Blume–Capel model on the square-octagon lattice, with J₁, J₂, J₃ and D

The infinite square-octagon lattice consists of the integer points (x, y) with exactly one coordinate divisible by 3, with metric R² = x² + y². Each site has a spin S = 0 or ±1, and H = Σ J SᵢSⱼ + Σ D Sᵢ², counting each pair once, with couplings labelled by symmetry class.

class | R² | example | pairs per site
1 | 1 | (1,0) to (2,0) | 1/2
2 | 2 | (1,0) to (0,1) | 1
3 | 4 | (−1,0) to (1,0) | 1/2

Bound the ground-state energy per site, E₀, for (J₁, J₂, J₃, D) = (−5, −3, 4, 3), (−3, 2, −2, 2), (3, −2, 1, 1) and (3, 2, 1, 1).

With spatial averages Q = ⟨S²⟩ and C = ⟨SᵢSⱼ⟩, the energy per site is E = (1/2)J₁C₁ + J₂C₂ + (1/2)J₃C₃ + DQ. An inequality that holds in every state of a small cluster can be averaged over all the cluster's symmetry images. That makes it a linear constraint on these moments in any configuration, periodic or not. Below, a, b, c, … are the values on a cluster's sites, in order, and brackets give the classes of their pairs. Each step adds a constraint that the last optimum violates, and minimizes E again. The steps were picked from a wider search, with the final certificate known.

For (−5, −3, 4, 3), E = 3Q − (5/2)C₁ − 3C₂ + 2C₃. Term by term, E ≥ −15/2 at the moments (Q, C₁, C₂, C₃) = (0, 1, 1, −1).
On the pair a (1,0), b (0,1) [in class 2], the integer N = a−b has ⟨N⟩ = 0 and ⟨N²⟩ = 2Q − 2C₂, so N(N−1) ≥ 0 gives L₁ = Q − C₂ ≥ 0. It was −1 at the last optimum; now linear programming gives E ≥ −9/2 at (0, 1, 0, −1).
On (1,0), (2,0) [in class 1], (a−b)(a−b−1) ≥ 0 gives L₂ = Q − C₁ ≥ 0. It was −1, but (1, 1, 1, −1) still reaches −9/2.
On the right triangle a (−1,0), b (1,0), c (0,1) [ac, bc in class 2; ab in 3], (2c−a−b)(2c−a−b−1) ≥ 0 gives L₃ = 3Q − 4C₂ + C₃ ≥ 0. It was −2; now E ≥ −3 at (1, 1, 1/2, −1).
On the sites of L₃, ab − ac − bc ≥ −1 in all 3³ states, so L₄ = 1 − 2C₂ + C₃ ≥ 0. It was −1; now E ≥ −11/6 at (1/3, 1/3, 0, −1).
On (−1,0), (1,0) [in class 3], a² + b² + 2ab ≥ 0 in all 3² states, so L₅ = Q + C₃ ≥ 0. It was −2/3; now E ≥ −3/2 at (1/2, 1/2, 1/4, −1/2).
The certificate is E + 3/2 = (5/2)L₂ + (3/2)L₄ + (1/2)L₅, in which no term is negative. From above, a search of periodic cells suggests S = −1 where x − y ≡ 1, 2 mod 6; otherwise S = +1 (8-site cell). Per cell SᵢSⱼ sums to 4 over 4, 0 over 8 and −4 over 4 pairs, and the moments are (1, 1, 0, −1), so E₀ = −3/2.
Relative to the ordering energy (a uniformly random configuration’s energy minus this one’s), 2 + 3/2 = 7/2, the gap went 171%, 86%, 86%, 43%, 9.5%, 0, and dropping one constraint reopens it to 36% (L₂), 43% (L₄) or 9.5% (L₅). The simpler choice of S = −1 everywhere has moments (1, 1, 1, 1), so the certificate's nonzero term is L₅ = 2, and it lies (1/2)·2 = 1 above the lower bound.

For (−3, 2, −2, 2), E = 2Q − (3/2)C₁ + 2C₂ − C₃. With L₁ to L₅, E ≥ −3 at (0, 0, −1, 1).
On the sites of L₅, (b−a)(b−a−1) ≥ 0 gives L₆ = Q − C₃ ≥ 0. It was −1; now E ≥ −5/2 at (1, 1, −1, 1).
The certificate is E + 5/2 = (3/2)L₂ + (1/2)L₆ + 2(1 + C₂) + (1/2)(1 − C₃). Take S = −1 where x ≡ 0 mod 3; otherwise S = +1 (4-site cell). Per cell SᵢSⱼ sums to 2 over 2, −4 over 4 and 2 over 2 pairs, which matches the optimum, so E₀ = −5/2.
Relative to the ordering energy, 4/3 + 5/2 = 23/6, the gap went 13%, 0, and dropping one constraint reopens it to 26% (L₂) or 13% (L₆). For general couplings the multipliers are −J₁/2 on L₂, (J₁ + 2D)/2 on L₆, J₂ on (1 + C₂) and (−J₁ − J₃ − 2D)/2 on (1 − C₃). Varying D alone, the proof holds for 3/2 ≤ D ≤ 5/2.

For (3, −2, 1, 1), E = Q + (3/2)C₁ − 2C₂ + (1/2)C₃. With L₁ to L₆, E ≥ −2 at (1, −1, 1, 1).
The certificate is E + 2 = L₁ + (1/2)L₄ + (3/2)(1 + C₁). Take S = −1 where x + y ≡ 0 mod 2; otherwise S = +1 (8-site cell). Per cell SᵢSⱼ sums to −4 over 4, 8 over 8 and 4 over 4 pairs, which matches the optimum, so E₀ = −2.
For general couplings the multipliers are −3J₂ − 3J₃ − 2D on L₁, J₂ + J₃ + D on L₃, (−2J₂ − J₃ − 2D)/2 on L₄ and J₁/2 on (1 + C₁). Varying J₂ alone, the proof holds for −2 ≤ J₂ ≤ −5/3.

For (3, 2, 1, 1), E = Q + (3/2)C₁ + 2C₂ + (1/2)C₃. With L₁ to L₆, E ≥ −7/2 at (0, −1, −1, 0).
On the sites of L₁, a² + b² + 2ab ≥ 0 in all 3² states, so L₇ = Q + C₂ ≥ 0. It was −1; now E ≥ −3 at (1, −1, −1, −1).
On the sites of L₃, ab + ac + bc ≥ −1 in all 3³ states, so L₈ = 1 + 2C₂ + C₃ ≥ 0. It was −2; now E ≥ −2 at (1/3, −1, −1/3, −1/3).
The certificate is E + 2 = L₇ + (1/2)L₈ + (3/2)(1 + C₁). Take S = −1 where 3x + y ≡ 0, 1, 5 mod 6; otherwise S = +1 (8-site cell). Per cell SᵢSⱼ sums to −4 over 4, −8 over 8 and 4 over 4 pairs, and the moments are (1, −1, −1, 1), so E₀ = −2.
Relative to the ordering energy, 2/3 + 2 = 8/3, the gap went 56%, 38%, 0, and dropping one constraint reopens it to 19% (L₇) or 38% (L₈). The simpler choice of S = −1 where x + y ≡ 1 mod 3; otherwise S = +1 (4-site cell) has moments (1, −1, 0, −1), so the certificate's nonzero term is L₇ = 1, and it lies 1 above the lower bound.

The searches whose results were kept took 0.2 s.